Magnetization steps of spins 1/2 and 3/2 on a rectified hexagonal prism

Sites 1, 4, 7, 11, 13, 16 have spin s = 3/2; sites 2, 3, 5, 6, 8, 9, 10, 12, 14, 15, 17, 18 have spin s = 1/2. H = Σ J Sᵢ·Sⱼ over 36 bonds:
J = 1 on the path 1–2–…–18, 1–3, 1–9, 1–10, 2–11, 2–14, 3–5, 4–8, 4–9, 5–7, 6–15, 6–16, 7–18, 8–18, 10–12, 11–14, 12–17, 13–15, 13–17, 16–18
Bound the lowest energy E(S) of each total spin. With M the total Sᶻ, which M are provably the ground state's in H − hM?

Bounds on E(S) are rounded outwards (lower ones down, upper ones up). Gaps, steps and percentages come from the printed numbers.

The polarized state has E(15) = 24×0.75 + 12×0.25 = 21. A magnon Σ uᵢS⁻ᵢ lowers this by ε if εuᵢ = Σⱼ J sⱼ(uᵢ − uⱼ). Here Σⱼ J sⱼ is 2 on {1,4,7,11,13,16} and 4 on {2,3,5,6,8,9,10,12,14,15,17,18}, which leads to ε(ε − 1/2)²(ε − 3/2)²(ε − 2)(ε − 3)(ε − 7/2)²(ε − 9/2)²(ε − 5)⁷ = 0. The largest ε is 5 (7-fold). With each spin split into 2s spins 1/2, magnons are bosons whose hard cores and SᶻSᶻ repulsion (J > 0) only raise the energy, so E(15 − k) ≥ 21 − 5k, and ε is the saturation field. A mode with this ε has u = 1 on {1,11} and −3 on {2,10}, and 0 elsewhere. Others live on {4,5,7,8} and {13,15,16,17}. No bond joins these sets, so the bound is attained for k ≤ 3, and M jumps by at least 3 at h = 5.

For S = 4, split H − 3M into solvable pieces and their symmetry images, whose minima add up to a lower bound. S(A) sums the spins on the sites A. M′ is a piece's own M:
  0.5 S(1,2,3)² − 1.5M′ is least at spin 1/2: 0.5×0.75 − 1.5×(1/2) = −0.375 [12 images]
The pieces' fields total 2×1.5 = 3 on every site. Subtract the squares' s(s+1) terms, 31.5. The sum is −12×0.375 − 31.5 = −36, so at M = S, E(S) ≥ −36 + 3S.

A moment bound minimizes ⟨H⟩ requiring only ⟨O†O⟩ ≥ 0 for spin polynomials O of a given degree (at degree 3, scalars and vectors on connected sites), and that S² acts as S(S+1) in the moments used. From degree 2 it also uses two facts about a sector's lowest state: ⟨[H, Sᵢ·Sⱼ×Sₖ]⟩ = 0, and ⟨[O, [H, O]]⟩ ≥ 0 for O = Σ c Sᵢ·Sⱼ. At S = 4 the sizes are 13 (<0.1 s), 507 (1 s) and 2188 (11 s) moments. Certified bounds on E(S), with the pieces retuned for each S:
S | multiplets | magnons ≥ | pieces ≥ | degree 1 ≥ | degree 2 ≥ | degree 3 ≥ | trial ≤
14 | 17 | 16.000 | 16.000 | 3.499 | 15.529 | 15.941 | 16.000
13 | 141 | 11.000 | 11.000 | −1.167 | 10.309 | 10.891 | 11.000
12 | 765 | 6.000 | 6.000 | −5.501 | 5.346 | 5.893 | 6.000
11 | 3069 | 1.000 | 1.000 | −9.501 | 0.704 | 1.143 | 1.398
10 | 9741 | −4.000 | −4.000 | −13.167 | −3.494 | −3.189 | −2.882
9 | 25,505 | −9.000 | −9.000 | −16.501 | −7.250 | −6.971 | −6.730
8 | 56,593 | −14.000 | −12.000 | −19.501 | −10.519 | −10.093 | −9.572
7 | 108,285 | −19.000 | −15.000 | −22.167 | −13.373 | −12.836 | −12.296
6 | 180,557 | −24.000 | −18.000 | −24.501 | −15.869 | −15.295 | −14.998
5 | 263,593 | −29.000 | −21.000 | −26.501 | −18.018 | −17.502 | −17.240
4 | 336,345 | −34.000 | −24.000 | −28.167 | −19.803 | −19.416 | −19.164
3 | 370,969 | −39.000 | −27.000 | −29.501 | −21.063 | −20.936 | −20.894
2 | 343,145 | −44.000 | −27.000 | −30.501 | −20.781 | −20.613 | −20.352
1 | 244,221 | −49.000 | −27.000 | −31.167 | −20.537 | −20.342 | −20.010
0 | 88,621 | −54.000 | −27.000 | −30.376 | −20.374 | −20.171 | −19.977

Relative to the spectrum's width, about 21 + 20.894 = 41.894, the worst gaps to the trial energies are 81% for magnons (at S = 0), 17% for pieces (at S = 0), 30% for degree 1 (at S = 14), 2.6% for degree 2 (at S = 7) and 1.3% for degree 3 (at S = 7).

M = S is lowest wherever its trial energy − hS is below the lower bound − hS′ of every other spin S′. That proves these steps below saturation:
  M = 3 between h = 0 and −19.416 + 20.894 = 1.478
  M = 9 between h = −6.73 + 10.093 = 3.363 and −3.189 + 6.73 = 3.541
  M = 11 between h = 1.398 + 3.189 = 4.587 and 6 − 1.398 = 4.602
  M = 12 between h = 6 − 1.143 = 4.857 and 11 − 6 = 5
The widest of these, at 1/5 of the full M, spans 30% of the saturation field. With the upper and lower bounds swapped, the same test shows that S = 0, 1 and 2 are never lowest at any h ≥ 0. The table leaves M = 4, 5, 6, 7, 8 and 10 undecided.